Stability against breakup of ⁹Be π⁻ π⁻ μ⁻

Four point charges move in continuous three-dimensional space, with H = Σ pᵢ²/2mᵢ + Σᵢ<ⱼ qᵢqⱼ/rᵢⱼ and ħ = 1. Particles 1 to 4 are ⁹Be, π⁻, π⁻, μ⁻, with charges +4, −1, −1, −1 and masses 79.43, 1.321, 1.321, 1 in muon masses, so that energies are in muonic hartree. Only Coulomb forces act, and nothing decays. E is the bottom of the spectrum, at zero total momentum, with identical particles symmetric in space. Labels such as 12 name groups of particles. Is there a bound state, and by how much?

All bounds are rounded outwards (lower ones down, upper ones up). Percentages come from the printed numbers and, except the first trial function's, are rounded down.

By the HVZ theorem the continuum starts at the lowest breakup into two fragments. A trial energy proves binding only against lower bounds on those. A fragment with no attraction counts as 0, and a pair with attraction −g/r and ν = 1/mᵢ + 1/mⱼ has −g²/(2ν). Triples are bounded below by a verified local energy (Barta) or by their pairs. Upper bounds come from Gaussians or from their own breakups. Rounded outwards:
12 (⁹Be π⁻), 13: g = 4, ν = 1/79.43 + 1/1.321, energy [−10.3952, −10.3951]
14 (⁹Be μ⁻): g = 4, ν = 1/79.43 + 1, energy [−7.9006, −7.9005]
123 (⁹Be π⁻ π⁻): [−17.7637, −17.7358], at least 70% below its pair 12
124 (⁹Be π⁻ μ⁻), 134: [−15.7008, −15.6759], at least 50% below its pair 12

The breakups, up to symmetry, are:
fragments | their charges | energy
123 + 4 | +2, −1 | [−17.7637, −17.7358]
124 + 3 | +2, −1 | [−15.7008, −15.6759]
12 + 34 | +3, −2 | [−10.3952, −10.3951]
14 + 23 | +3, −2 | [−7.9006, −7.9005]
234 + 1 | −3, +4 | 0
The lowest is 123 + 4. If the lowest breakup has oppositely charged fragments, their 1/r tail binds them. Here every breakup is of that type. So the system is bound whatever a trial function gives.

A first trial function is exp(−Σ aᵢⱼrᵢⱼ²), with a₁₂ = a₁₃ = 5.9, a₁₄ = 2.0 and the rest zero. Its kinetic energy is (3/2)Σaν ≈ (3/2)(2 × 5.9 × 0.7696 + 2.0 × 1.013) ≈ 16.66. Each ⟨1/r⟩ is √(8/(πΩ)), where Ω is the pair's resistance in a network of conductances aᵢⱼ: Ω₁₂ = Ω₁₃ = 0.1695, Ω₁₄ = 0.5000, Ω₂₃ = 0.3390, Ω₂₄ = Ω₃₄ = 0.6695. The potential energy is −8 × 3.876 − 4 × 2.257 + 2.741 + 2 × 1.950 ≈ −33.40. The total, about −16.74, is 5.8% short of −17.7637.

Sums of such Gaussians, symmetrized and with every aᵢⱼ locally optimized as a random search adds terms, under a growing cap on their widths, give in ball arithmetic the upper bounds U. Margins are relative, and rounded down.
Gaussians | U | margin below −17.7637 | below −17.7358 (no proof) | seconds
1 | −18.01 | 1.38% | 1.54% | 0.02
3 | −20.06 | 12.9% | 13.1% | 0.08
8 | −20.65 | 16.2% | 16.4% | 0.4
20 | −20.7822 | 16.9% | 17.1% | 1.1
60 | −20.8023 | 17.1% | 17.2% | 3.0
200 | −20.8034 | 17.1% | 17.2% | 15

U first passes −17.7637 with one Gaussian. The system is bound, by at least 3.03. A separate splitting of H into triples gives E ≥ −20.945, so the binding energy is at most 3.21.

In the last trial state (⟨1/r⟩ is rounded so as to raise the energy, and ⟨r⟩ is uncertified):
pairs | qᵢqⱼ | ⟨1/r⟩ | ⟨r⟩ | ⟨r⟩ of the pair alone
12, 13 | −4 | 4.5449 | 0.342 | 0.289
14 | −4 | 3.0376 | 0.521 | 0.380
23 | +1 | 2.6734 | 0.512 | –
24, 34 | +1 | 2.1149 | 0.655 | –